Choosing moments to bound the energy of a seven-site cluster with 13 bonds in the Hubbard model

The seven sites have one orbital each, and the 13 bonds are 1–2–…–7, 1–4, 1–6, 2–4, 2–6, 3–6, 4–6 and 4–7. The Hamiltonian is H = −t Σ hᵢⱼ + U Σ nᵢ↑nᵢ↓, where hᵢⱼ = Σσ (c†ᵢσ cⱼσ + h.c.) hops along a bond. Here t = 1 and U = 8, so energies are in units of t.

E₀ is the lowest energy of this finite lattice model with seven electrons. Which of 10 families of constraints raise a lower bound on it most?

Bounds are rounded outwards (lower ones down, upper ones up). Unless stated otherwise, gaps and percentages come from the printed numbers.

The one-electron levels are −4.1377, −0.5997, 0 (twice), 1, 1.3511 and 2.3863, so seven free electrons leave an open shell, with three in the two orbitals at 0, at a total of −9.47. With the interaction, the best determinant found gives E₀ ≤ −2.39525, and a Lanczos vector of spin 1/2 over 1225 determinants gives E₀ ≤ −2.86452. Their difference, 0.46927, serves as the correlation energy.

A ground state chosen with total Sᶻ = ½ makes the matrix ⟨A†B⟩ positive semidefinite for A, B in any list of operators, and has ⟨A†(Σnᵢ − 7)⟩ = ⟨A†(Sᶻ − ½)⟩ = 0, so the least ⟨H⟩ under these conditions is a lower bound. The first list has 1, cᵢσ, nᵢ, nᵢ↑nᵢ↓, cᵢ↑cᵢ↓, the spins Sᵢ and their adjoints. Averaging over the eight permutations of the sites that preserve H leaves 120 unknown moments, and the bound is −8.59627. No state has the optimal moments found. They make site 2 empty, single and double with probabilities p₀ = 0.000, p₁ = 1.000 and p₂ = 0.000, for which Cauchy–Schwarz limits √(⟨h₁₂⟩² + ⟨h₂₃⟩² + ⟨h₂₄⟩² + ⟨h₂₆⟩²) to √(8p₁)(√p₀ + √p₂) = 0.00, yet they have √(1.137² + 1.137² + 0.395² + 0.395²) = 1.70.

At site 1 the equations of motion are
  [c₁↑, H] = −c₂↑ − c₄↑ − c₆↑ + 8n₁↓c₁↑,
  [n₁↓c₁↑, H] = 8n₁↓c₁↑ − (n₁↓c₂↑ − S⁻₁c₂↓ + c†₂↓c₁↑c₁↓) − (n₁↓c₄↑ − S⁻₁c₄↓ + c†₄↓c₁↑c₁↓) − (n₁↓c₆↑ − S⁻₁c₆↓ + c†₆↓c₁↑c₁↓).
They suggest some of these 10 candidates, each taken together with adjoints, spin-rotated images and i ↔ j:
- Hubbard operators: nᵢ↓cᵢ↑ on the 7 sites
- bond hops: c†ᵢσ cⱼσ′ on the 13 bonds
- spin-dressed electrons: Sᶻᵢcⱼ↑ + S⁻ᵢcⱼ↓ on the 13 bonds
- charge-dressed electrons: nᵢcⱼ↑ on the 13 bonds
- electron triples: cᵢ↑cᵢ↓cⱼ↑ on the 13 bonds
- spin-dressed Hubbard operators: Sᶻᵢ(nⱼ↓ − ½)cⱼ↑ + S⁻ᵢ(nⱼ↑ − ½)cⱼ↓ on the 13 bonds
- distant spin dressings: Sᶻᵢcₖ↑ + S⁻ᵢcₖ↓ on the 8 pairs i, k two bonds apart
- distant pairs: cᵢσ cₖσ′ on the 8 pairs i, k two bonds apart
- two-site density matrices: ρ ⪰ 0 on the 13 bonds
- three-site density matrices: ρ ⪰ 0 on the 26 connected triples

Each round tries every candidate left. The table gives the share of the remaining gap that it closes, and the best is kept. A row ends when its family is kept. We stop after six rounds. Figures for sets whose bounds aren't printed use unrounded values.

candidate | round 1 | round 2 | round 3 | round 4 | round 5 | round 6
Hubbard operators | 77% | 26% | 41%
bond hops | 79%
spin-dressed electrons | 0% | 33% | 38% | 72%
charge-dressed electrons | 66% | 31% | 13% | 12% | 16% | 18%
electron triples | 0% | 37% | 10% | 6% | 2% | 1%
spin-dressed Hubbard operators | 0% | 0% | <0.1% | 34% | 58%
distant spin dressings | 0% | 0.4% | 0% | 9% | 37% | 38%
distant pairs | 12% | 0.4% | 0% | 0.1% | 0.2% | 0%
two-site density matrices | 41% | 8% | 0% | 0% | 0% | 0%
three-site density matrices | 73% | 56%

round | added | moments | largest block | seconds for the kept set | E₀ ≥ | gap/correlation energy
1 | bond hops | 376 | 29 | 0.3 | −4.05651 | 254%
2 | three-site density matrices | 1303 | 29 | 1.7 | −3.39361 | 113%
3 | Hubbard operators | 1303 | 29 | 1.7 | −3.17693 | 67%
4 | spin-dressed electrons | 1367 | 29 | 2.5 | −2.95351 | 19%
5 | spin-dressed Hubbard operators | 1535 | 29 | 4.6 | −2.90225 | 8.0%
6 | distant spin dressings | 1812 | 32 | 4.8 | −2.88778 | 5.0%

The electron triples work together with the bond hops: they raise the bound by under 0.001 in round 1, but by 0.444 in round 2. Once the bond hops are in, the gain from Hubbard operators falls from 4.394 to 0.307. Leaving one family out of the final set multiplies its gap by 1.04 (bond hops), 1.73 (three-site density matrices), 6.8 (Hubbard operators), 6.4 (spin-dressed electrons), 2.4 (spin-dressed Hubbard operators) and 1.62 (distant spin dressings).

Here are some uncertified moments of the optima found, beside the symmetry-averaged trial state's. Some spin correlations are left out.

moment | round 1 | round 2 | round 6 | trial state
⟨n₁⟩ | 0.990 | 0.988 | 0.978 | 0.977
⟨n₂⟩ | 0.998 | 0.994 | 0.997 | 0.997
⟨n₄⟩ | 1.006 | 1.014 | 1.027 | 1.027
⟨n₅⟩ | 1.004 | 1.002 | 0.997 | 0.997
⟨n₁↑n₁↓⟩ | 0.050 | 0.039 | 0.028 | 0.027
⟨n₂↑n₂↓⟩ | 0.039 | 0.048 | 0.042 | 0.042
⟨n₄↑n₄↓⟩ | 0.041 | 0.060 | 0.065 | 0.064
⟨n₅↑n₅↓⟩ | 0.046 | 0.039 | 0.030 | 0.030
⟨h₁₂⟩ | 0.686 | 0.639 | 0.616 | 0.615
⟨h₁₄⟩ | 0.520 | 0.444 | 0.366 | 0.364
⟨h₂₄⟩ | 0.233 | 0.266 | 0.154 | 0.138
⟨h₄₅⟩ | 0.631 | 0.581 | 0.530 | 0.526
⟨h₄₆⟩ | 0.134 | 0.082 | 0.060 | 0.054
⟨S₁·S₂⟩ | – | −0.329 | −0.433 | −0.439
⟨S₁·S₄⟩ | – | −0.193 | −0.214 | −0.221
⟨S₂·S₄⟩ | – | 0.002 | 0.104 | 0.118
⟨S₄·S₅⟩ | – | −0.322 | −0.385 | −0.383

The mean occupations per one-electron orbital, each rounded on its own, are:

level | round 1 | round 2 | round 6 | trial state
−4.1377 | 1.810 | 1.795 | 1.704 | 1.694
−0.5997 | 1.456 | 1.426 | 1.343 | 1.341
0.0000 | 1.116 | 1.012 | 1.001 | 1.000
1.0000 | 0.939 | 0.973 | 0.997 | 1.000
1.3511 | 0.475 | 0.532 | 0.583 | 0.588
2.3863 | 0.088 | 0.251 | 0.371 | 0.377

With the multipliers checked in interval arithmetic, the families kept give −2.88778 ≤ E₀ ≤ −2.86452. For other values of U, here is the bracket with the first list and Hubbard operators, and the share of it that one more family closes.

U | −8 | −2 | 1 | 2 | 4 | 16
E₀ ≤ | −29.294 | −13.733 | −7.747 | −6.238 | −4.562 | −1.567
E₀ ≥ | −30.364 | −13.952 | −7.861 | −6.938 | −5.702 | −2.665
bond hops | 27% | 31% | 36% | 34% | 30% | 36%
spin-dressed electrons | 16% | 27% | 57% | 62% | 70% | 87%
charge-dressed electrons | 36% | 36% | 40% | 21% | 18% | 15%
electron triples | 0% | 0% | 0% | <0.1% | 0.3% | 6%
spin-dressed Hubbard operators | 9% | 9% | 14% | 19% | 20% | 60%
distant spin dressings | 9% | 28% | 52% | 36% | 25% | 7%
distant pairs | 0% | 0% | 0% | 0% | 0% | 0%
two-site density matrices | 18% | 16% | 1% | 13% | 15% | 29%
three-site density matrices | 58% | 52% | 57% | 64% | 61% | 69%